A Delsarte–Yudin test of the axes through the vectors with 3 nonzero entries ±1 in 7 dimensions as a ground state of 1/(r² + 1)² on ℝP⁶

N = 140 undirected axes in ℝ⁷ act as classical particles. Two at an angle θ have the distance r = sin θ. The energy E sums 1/(r² + 1)² over all 9730 pairs, and E₀ is its minimum. The candidate is the axes through the vectors in ℝ⁷ with 3 entries ±1 and any others 0, normalized.

Bounds are rounded outwards (lower ones down, upper ones up). Unlike other decimals, differences from a bound (also as percentages) use its printed value, and shares of the slack are rounded so that they add up.

A vector that shares j nonzero positions with a given one, i of them with the opposite sign, can be chosen in C(3, j) C(j, i) C(4, 3 − j) 2^(3 − j) ways, and the inner product is (j − 2i)/3. Opposite points share an axis, so the counts at ± each inner product are added and halved.

With t = cos²θ, a pair has f(t) = 1/(2 − t)². The zonal polynomials of ℝP⁶ are P₁ = (7t − 1)/6, P₂ = (33t² − 18t + 1)/16, P₃ = (143t³ − 143t² + 33t − 1)/32, P₄ = (4199t⁴ − 6188t³ + 2730t² − 364t + 7)/384, … Decimals are calculated from unrounded values, and then rounded.
t | partners n | f | P₁ | P₂ | P₃ | P₄
0 | 40 | 1/4 | −1/6 | 1/16 | −1/32 | 7/384
1/9 | 75 | 81/289 | −1/27 | −1/27 | 25/729 | −389/19683
4/9 | 24 | 81/196 | 19/54 | −13/432 | −1477/23328 | 33239/2519424
So E/N = ½ Σ n f = 579739/28322. The candidate's structure factors S_k = 1 + Σ n P_k are S₁ = 0, S₂ = 0, S₃ = 65/81, S₄ = 2465/4374, so it's a 2-design. Any configuration's S_k are sums of squares, and for h = Σ c_k P_k,
2E/N = 140c₀ − h(1) + Σ n (f − h) + Σ_(k≥1) c_k S_k.
A bound needs h ≤ f and c₁, c₂, … ≥ 0.

Interpolating f at its own 0, 1/9, 1/9, 4/9, 4/9 gives Newton coefficients 1/4, 315/1156, 4293/19652, 95499/481474, 0.1647395, and h = 0.2986918 + 0.355692 P₁ + 0.2021173 P₂ + 0.07413591 P₃ + 0.01506549 P₄. It proves E₀/N ≥ 20.4355, and misses the candidate by (c₃S₃ + c₄S₄)/2 ≈ 0.034.

In an ideal 3-design, the 139 partners would have Σt = 19, Σt² = 17/3, Σt³ = 67/33. Gauss quadrature puts them at the roots of 66t² − 27t + 1, that is at 0.0412, 0.3679, with weights 98.37, 40.63. Let h touch f nearby. The divided differences of f at 1/15, 1/15, 4/11, 4/11 are
order 0: 225/841, 225/841, 121/324, 121/324
order 1: 6750/24389, 32395/90828, 1331/2916
order 2: 236225/878004, 137335/408726
order 3: 0.2254767
Newton's products expand as
t − 1/15 = 8/105 + (6/7) P₁
(t − 1/15)² = 52/1575 + (136/385) P₁ + (16/33) P₂
(t − 1/15)²(t − 4/11) = 68/17325 + (68336/825825) P₁ + (1328/5445) P₂ + (32/143) P₃
So h = 0.2983933 + 0.3509245 P₁ + 0.1854397 P₂ + 0.05045632 P₃. The slack f − h = (3025/7902036)(t − 1/15)²(t − 4/11)²(1439 − 589t)/(2 − t)² is nonnegative on [0, 1). Hence E₀/N ≥ (140c₀ − h(1))/2 ≈ (140 × 0.2983933 − 0.8852138)/2, and
20.4449 ≤ E₀/N ≤ 20.4696.

These bounds differ by 0.0247, which is 8.3% of the 0.296 saved over random positions. Of the slack, 6.6% comes from t = 0, 2.8% from t = 1/9, 8.4% from t = 4/9 and 82.2% from S₃. The candidate is not a ground state: numerical descent reaches a verified E/N ≤ 20.4486, which is below the candidate's E/N by 0.0210, or 85% of the gap. So 20.4449 ≤ E₀/N ≤ 20.4486.

Lower degrees give 20.01 (degree 1, contacts at 0.137) and 20.410 (degree 2, contacts at 0, 0.298).